The ground-state spin of Fe₈ as a sulfide-bridged doubly bridged double cubane

Sites 1, 2, 7, 8 are Fe³⁺ (s = 5/2); sites 3, 4, 5, 6 are Fe²⁺ (s = 2). H = Σ J Sᵢ·Sⱼ over 14 bonds (model values, cm⁻¹):
J = 400 on 1–2, 7–8
J = 150 on 3–4, 5–6
J = 100 on 1–3, 1–4, 2–3, 2–4, 3–6, 4–5, 5–7, 5–8, 6–7, 6–8
Without diagonalizing, which total spin from 0 to 18 has the least energy E(S)? M is the total Sᶻ.

Bounds are rounded outwards (lower ones down, upper ones up). Differences and the percentage come from the printed bounds.

Lieb–Mattis fails on the loop 1–2–3–1, with its 3 antiferromagnetic bonds. A best collinear state turns 2, 3, 5, 7 down and frustrates 1–4, 2–3, 5–7, 6–8, for an energy −11000 + 2×2000 = −7000 and |M| = 0.

S(A) sums the spins on the sites A, and a ⊗ b → c gives the sizes of two spins and of their sum. In a coupled state Sᵢ acts as gᵢS(A) (projection theorem), with g = 1 at first. Joining A to B adds the energy K times the product S(A)·S(B), where K = Σ J gᵢgⱼ over the bonds between them:
  Align S(3,5) to 4: g = 1/2.
  Align S(4,6) to 4: g = 1/2.
  S₇ with S₈, 5/2 ⊗ 5/2 → 0: product (0 − 8.75 − 8.75)/2 = −8.75, K = 400, energy −3500.
  S(3,5) with S(4,6), 4 ⊗ 4 → 0: product (0 − 20 − 20)/2 = −20, K = 2×150×(1/2)×(1/2) + 2×100×(1/2)×(1/2) = 125, energy −2500.
  S₁ with S₂, 5/2 ⊗ 5/2 → 0: product (0 − 8.75 − 8.75)/2 = −8.75, K = 400, energy −3500.
So min E ≤ −2×3500 − 2500 = −9500, with S = 0. A matrix-product state certifies E(0) ≤ −9512.9. Any sector with a lower bound above that is out.

Split H − 250M into solvable pieces, whose minima add up to a lower bound. M′ is a piece's own M:
  300 S₁·S₂ − 150M′ is least at 5/2 ⊗ 5/2 → 0: 300×(−8.75) − 150×0 = −2625; likewise S₇·S₈
  50 S₃·S₆ − 50M′ is least at 2 ⊗ 2 → 0: 50×(−6) − 50×0 = −300; likewise S₄·S₅
  50 S(1,2,3,4)² − 100M′ is least at spin 0: 50×0 − 100×0 = 0; likewise S(5,6,7,8)²
  50 S(3,5)·S(4,6) − 100M′ is least at 4 ⊗ 4 → 1: 50×(−19) − 100×1 = −1050
Bonds in several pieces get their full J: 300 + 100 = 400 on 1–2; 100 + 50 = 150 on 3–4; 2×50 = 100 on 3–6 (and bonds equivalent by symmetry). The pieces' fields total 150 + 100 = 250 on 1, 2, 7, 8; 2×100 + 50 = 250 on 3, 4, 5, 6. Subtract the squares' s(s+1) terms, 2950. The sum is −2×2625 − 2×300 − 1050 − 2950 = −9850, so at M = S, E(S) ≥ −9850 + 250S. That reaches −9512.9 at S ≈ 1.35, and excludes S ≥ 2.

A moment bound minimizes ⟨H⟩ requiring only ⟨O†O⟩ ≥ 0 for spin polynomials O of a given degree (at degree 3, scalars and vectors on connected sites), and that S² acts as S(S+1) in the moments used. Optimality adds two facts about a sector's lowest state: ⟨[H, Sᵢ·Sⱼ×Sₖ]⟩ = 0, and ⟨[O, [H, O]]⟩ ≥ 0 for O = Σ c Sᵢ·Sⱼ. Certified bounds on E(S) (costs are for S = 0):
S | multiplets | degree 1 (7 moments, <0.1 s) ≥ | degree 2 (67, <0.1 s) ≥ | + optimality (67, <0.1 s) ≥ | + degree 3 (278, 0.5 s) ≥ | trial ≤
0 | 1650 | −10000.1 | −9514.2 | −9514.2 | −9513.1 | −9512.9
1 | 4735 | −9900.1 | −9388.8 | −9388.8 | −9387.2 | −9387.1
The spins not listed are already excluded.

Degree 1 removes none; degree 2 removes S = 1. E(0) is enclosed to 0.2 cm⁻¹ (0.0021% of 9512.9). So the ground state has S = 0, as the collinear state suggests. The lowest level of another spin lies between −9387.2 + 9512.9 = 125.7 and −9387.1 + 9513.1 = 126 cm⁻¹ higher.

Uncertified, symmetrized ⟨Sᵢ·Sⱼ⟩ at S = 0 in the last relaxation (trial state in brackets), for one bond of each symmetry class: −8.75 (−8.75) on 1–2, 0.00 (0.00) on 1–3, −5.24 (−5.24) on 3–4, −4.71 (−4.71) on 3–6.